Weighted clusters for the spin-1/2 Heisenberg model on a 1/3-depleted square lattice, J = (1, 0.5, 0.3)

Spins 1/2 sit on an infinite square lattice with 1/3 of its sites removed. Its 2D cell has four sites (A1, A2, B, C), and A2(−1,1) is A2 shifted by (−1,1) cells. Each cell's five bonds form three symmetry classes:
class 1, J₁ = 1: A1–B, A2–B (making three-site paths)
class 2, J₂ = 0.5: A1–A2(−1,1) (making dimers)
class 3, J₃ = 0.3: A1–C, A2–C(0,−1) (making three-site paths)
H = Σ J Sᵢ·Sⱼ counts each bond once, with ħ = 1. Bound the ground-state energy per site, e.

Bounds are rounded outwards (lower ones down, upper ones up). Unless stated otherwise, gaps and percentages come from the printed numbers.

Let c₁, c₂, c₃ be the means of ⟨S·S⟩ over each class. Then e = 0.5 c₁ + 0.125 c₂ + 0.15 c₃. Adding angular momenta shows c₁ + c₃ ≥ −1 on a two-arm star (A1, B, C), 2c₁ ≥ −1 on a two-arm star (B, A1, A2) and c₁ + c₂ + c₃ ≥ −5/4 on a three-arm star (A1, B, C, A2(−1,1)). Multiplying by 0.025, 0.175 and 0.125 and summing gives e ≥ −0.3563.

Any state bounds e from above. These repeat a unit along the given cell vectors, perhaps with commuting or disjoint gates on top, so that interval arithmetic can evaluate them on the infinite lattice.
optimized unit | repeated by | e ≤
eight unentangled spins | (2,0) (0,1) | −0.1937
eight spins with 10 commuting gates exp(−iθSᶻSᶻ), one a bond, in local axes | (2,0) (0,1) | −0.2994
one 16-site cluster | (2,0) (0,2) | −0.3089
one 16-site cluster joined by three 4-site gates | (2,0) (0,2) | −0.3151

For Anderson's cluster bound, spread one cell's total couplings, 2 for c₁, 0.5 for c₂ and 0.6 for c₃, over the matching terms in a cluster, to make an operator W. Averaged over its symmetry copies, ⟨W⟩ = 4e in the ground state, so e ≥ λ/4 for its lowest eigenvalue λ. The weights can be tuned, and other terms added with weights that cancel over equivalent places, since neither changes that average. These are five of 46 clusters tried with tuned weights, each the best trade-off of bound and simplicity in its size range, except V, picked as a weaker contrast:
I, A1 with its three neighbours and two further sites: A1, A2(−1,1), B, C, A2, C(0,−1)
II, B with its two neighbours and four further sites: B, A1, A2, C, C(0,−1), A1(1,−1), A2(−1,1)
III, B with its two neighbours and eight further sites: B, A1, A2, C, C(0,−1), A1(1,−1), A2(−1,1), B(1,−1), B(−1,1), A1(−1,1), A2(1,−1)
IV, B with its two neighbours and ten further sites: B, A1, A2, C, C(0,−1), A1(1,−1), A2(−1,1), C(−1,0), C(1,−1), B(1,−1), B(−1,1), A1(−1,1), A2(1,−1)
V, C with its two neighbours and ten further sites: C, A1, A2(0,1), A1(1,0), A2(−1,1), B, B(0,1), A2, A1(0,1), B(1,0), B(−1,1), C(1,0), C(−1,0)

The table has certified lower bounds on e, with the number of free weights in brackets. The gap is from a row's best bound to the best trial state's energy, relative to that energy's magnitude, 0.3151.
cluster | sites | bonds by class | equal weights | tuned weights | added pair terms | added four-site terms | gap | seconds
I | 6 | 2+1+2 | −0.3434 | −0.3379 (2) | −0.3360 (4) | −0.3360 (10) | 6.6% | <0.1
II | 7 | 2+2+2 | −0.3296 | none free | none free | none free | 4.6% | <0.1
III | 11 | 6+2+2 | −0.3385 | −0.3268 (2) | −0.3249 (6) | −0.3247 (24) | 3.0% | 0.4
IV | 13 | 6+2+4 | −0.3391 | −0.3259 (3) | −0.3243 (12) | not run | 2.9% | 1
V | 13 | 6+2+4 | −0.3450 | −0.3326 (3) | −0.3296 (8) | not run | 4.6% | 1
On IV, tuned weights close 55% of the gap from −0.3391 and added pair terms 6.7%. The 11 sites of III beat the 13 of V by 0.0049.

Number the sites of IV from 1 to 13. Each row's terms share its weight evenly.
for | terms | equal weight | mean in a ground state of that W | tuned weight
c₁ | 1–2, 1–3 | 2/3 | −0.447 | 1.59
c₁ | 6–10, 7–11 | 2/3 | −0.322 | 0.27
c₁ | 10–13, 11–12 | 2/3 | −0.637 | 0.14
c₂ | 2–7, 3–6 | 0.5 | −0.282 | 0.5
c₃ | 2–4, 3–5 | 0.3 | −0.389 | 0.52
c₃ | 6–9, 7–8 | 0.3 | −0.535 | 0.08
Equal weights let c₁ be −0.637 on 10–13 but −0.322 on the equivalent 6–10. Tuning gives these two terms the weights 0.070 and 0.14, and both means become −0.476 in a mixture of the tuned W's lowest states. For total Sᶻ = 1/2, 3/2, 5/2, 7/2, 9/2, W's lowest levels are −1.3034, −1.2899, −1.2707, −1.1410, −0.9864, and no other sector goes below the least of them. With these rounded weights, interval Cholesky factorization proves W ≥ −1.3035, so e ≥ −0.3259.

That optimum still tells apart operators that the lattice makes equivalent. Added terms equalize the sets (a), (b) and (c) in turn, each the best of up to four tried, using three of the nine further free weights.
set | added terms | mean just before its turn | weight
(a) | S·S on 2–5, 3–4 | −0.233 | 0.04
(a) | S·S on 8–12, 9–13 | −0.402 | −0.04
(b) | S·S on 2–6, 3–7 | −0.142 | −0.06
(b) | S·S on 2–12, 3–13 | −0.129 | 0.06
(c) | S·S on 2–8, 3–9 | 0.190 | −0.1
(c) | S·S on 4–7, 5–6 | 0.199 | 0.1
The six earlier weights are now 1.62, 0.25, 0.13, 0.5, 0.51, 0.09. With this rounding, W ≥ −1.2977, so e ≥ −0.3245, a gain of 0.0014. With unrounded weights, the three steps bring 86.8%, 4.6% and 8.6% of the gain. The table's −0.3243 comes from a separate certificate, with all twelve free weights tuned to seven decimals.

The best lower bound is the table's entry for IV with added pair terms, whose certificate isn't printed. So −0.3243 ≤ e ≤ −0.3151, which is 0.1214 to 0.1306 below the unentangled state's −0.1937. Quantum Monte Carlo on 896 sites at temperature 1/40 gives an uncertified −0.3175 ± 0.0001, 74% of the way from the lower bound to the upper.
uncertified mean | optimum of cluster IV | best trial state | difference × coefficient in e
c₁ | −0.4750 | −0.4755 | −0.0003
c₂ | −0.2470 | −0.2424 | 0.0006
c₃ | −0.3727 | −0.3138 | 0.0088
The last column adds up to 0.0091, which differs from cluster IV's gap of 0.0092 owing to rounding.

Retuning cluster IV, without added terms, at other values of J₃ gives these bounds, beside its uncertified means:
J₃ | e ≥ | c₁ | c₂ | c₃
−0.3 | −0.3105 | −0.48 | −0.33 | 0.19
−0.1 | −0.2932 | −0.48 | −0.35 | 0.15
0.1 | −0.2946 | −0.48 | −0.33 | −0.23
0.5 | −0.3671 | −0.46 | −0.21 | −0.45
0.7 | −0.4145 | −0.43 | −0.18 | −0.50
1.1 | −0.5237 | −0.37 | −0.14 | −0.58
Used as a trial state at another J₃, the original ground state has energy e + (0.5 c₃)(J₃ − 0.3), which can't be below that row's bound. Since e ≤ −0.3151, J₃ = 0.7 gives c₃ ≥ (−0.4145 + 0.3151)/0.2 ≥ −0.497 and J₃ = 0.1 gives c₃ ≤ (−0.2946 + 0.3151)/(−0.1) ≤ −0.205.